The third electron miniband of an InGaAs-based superlattice with seven layers in 25.2 nm

At zero in-plane momentum, an electron's envelope u(z) has H = −(d/dz) p (d/dz) + V, with p = (38.1/m) meV nm² for a relative mass m. These model layers repeat without end:

layer | material | d (nm) | V (meV) | m
1 | In0.52Al0.48As | 2 | 520 | 0.075
2 | In0.53Ga0.47As | 8 | 0 | 0.043
3 | InP | 3 | 240 | 0.08
4 | In0.52Al0.48As | 1.2 | 520 | 0.075
5 | In0.53Ga0.47As | 4 | 0 | 0.043
6 | In0.52Al0.48As | 2 | 520 | 0.075
7 | In0.53Ga0.47As | 5 | 0 | 0.043

Enclose miniband 3 for all Bloch vectors, in meV.

All bounds are rounded outwards (lower ones down, upper ones up). Widths, gaps and percentages come from the printed bounds.

A free (Neumann) cut lets u jump, so it can only lower the levels. A hard (Dirichlet) one forces u = 0, and can only raise them. Neither leaves any dependence on the Bloch vector. Cutting all seven interfaces leaves boxes with levels V + p(jπ/d)², from j = 0 if free and j = 1 if hard. Here p ≈ 508.0, 886.05, 476.3, 508.0, 886.05, 508.0, 886.05 and pπ²/d² ≈ 1253, 136.6, 522.3, 3482, 546.6, 1253, 349.8. Rounded outwards, the free levels start 0, 0, 0, 136 and the hard ones 137, 350, 547, 547.

Cutting through the middles of layers 1, 4 and 6 leaves three wells.

between layers | lowest free levels ≥ | lowest hard levels ≤
1 and 4 | 53.5, 215.2 | 62.7, 254.0
4 and 6 | 111.7, 534.6 | 229.5, 969.7
6 and 1 | 100.1, 420.6 | 152.9, 640.7

Sorted, these put miniband 3 in [111.7, 229.5] and miniband 4 above 215.2, which doesn't separate them.

Each level is certified by a count. A layer's solution with end values u and w gives ⟨H − E⟩ = a(u² + w²) − 2buw, where q = √(|E − V|/p), a = pq cot qd and b = pq/sin qd (hyperbolic if E < V). Adding these forms gives an exact Schur complement, a cyclic matrix in which neighbouring interfaces couple by −b (the last by +b if u is antiperiodic). So the levels below E number Σ ⌊qd/π⌋, over layers with E > V, plus that matrix's negative pivots (Wittrick–Williams).

By Floquet theory the bottom of miniband 3 is the third periodic level. At E = 160, with p and q unrounded in the later columns:

layer | E − V | q | qd | a | b
1 | −360 | 0.8418 | 1.684 | 458.191 | 164.497
2 | 160 | 0.4249 | 3.400 | 1427.089 | −1475.924
3 | −80 | 0.4099 | 1.230 | 231.696 | 124.831
4 | −360 | 0.8418 | 1.010 | 558.401 | 359.070
5 | 160 | 0.4249 | 1.700 | −48.835 | 379.674
6 | −360 | 0.8418 | 1.684 | 458.191 | 164.497
7 | 160 | 0.4249 | 2.125 | −232.884 | 442.722

From the interface before layer 1, the diagonal is 225.307, 1885.280, 1658.785, 790.097, 509.566, 409.356, 225.307 and the corner entry −442.722. These rounded entries have pivots 225, 1765, 425, 753, 338, −16.6, 9.6, of the same signs as the exact ones, so the count is 1 + 1 = 2 and the bottom is above 160.

The top of miniband 3 is the third antiperiodic level. At E = 162.8:

layer | E − V | q | qd | a | b
1 | −357.2 | 0.8385 | 1.677 | 456.82 | 165.01
2 | 162.8 | 0.4286 | 3.429 | 1284.08 | −1339.07
3 | −77.2 | 0.4026 | 1.208 | 229.35 | 125.84
4 | −357.2 | 0.8385 | 1.006 | 557.41 | 359.52
5 | 162.8 | 0.4286 | 1.715 | −54.99 | 383.76
6 | −357.2 | 0.8385 | 1.677 | 456.82 | 165.01
7 | 162.8 | 0.4286 | 2.143 | −244.75 | 451.83

From the interface before layer 1, the diagonal is 212.07, 1740.90, 1513.43, 786.76, 502.42, 401.83, 212.07 and the corner entry 451.83. These rounded entries have pivots 212, 1613, 401, 747, 329, −45.2, −21.1, of the same signs as the exact ones, so the count is 1 + 2 = 3 and the top is below 162.8.

Bisecting on the same count gives the levels for each choice of cut:

cut at | bottom ≥ | top ≤ | excess over the last row's width | time
every interface | 0 | 547 | 2.0×10⁴% | –
every barrier | 111.7 | 229.5 | 4231% | 0.3 s
middle of layer 1 only | 159.21 | 165.60 | 135% | 65 ms on average
middle of layer 2 only | 120.6 | 209.1 | 3154% | –
middle of layer 3 only | 158.49 | 164.79 | 132% | –
middle of layer 4 only | 138.4 | 204.2 | 2319% | –
middle of layer 5 only | 150.9 | 234.8 | 2985% | –
middle of layer 6 only | 138.5 | 173.6 | 1190% | –
middle of layer 7 only | 123 | 234 | 3981% | –
no cut | 160.01 | 162.73 | – | 44 ms

The free cut in layer 4 loses about 22 at the bottom. Adding γu² just after it and subtracting γu² just before it changes nothing in the uncut crystal, but makes the bound 151.30 at γ = 160, 159.95 at γ = 310 and 119.13 at γ = 630 meV nm. These γ are chosen from the uncut crystal's edge state, as about half, once and twice its p(du/dz)/u ≈ 315 there.

With no cut, the bottom is also at most 160.02 and the top at least 162.72, so the width lies in [2.70, 2.72]. Miniband 2 ends in [118.81, 118.82], so the gap below lies in [41.19, 41.21]. Miniband 4 starts in [235.66, 235.67], so the gap above lies in [72.93, 72.95].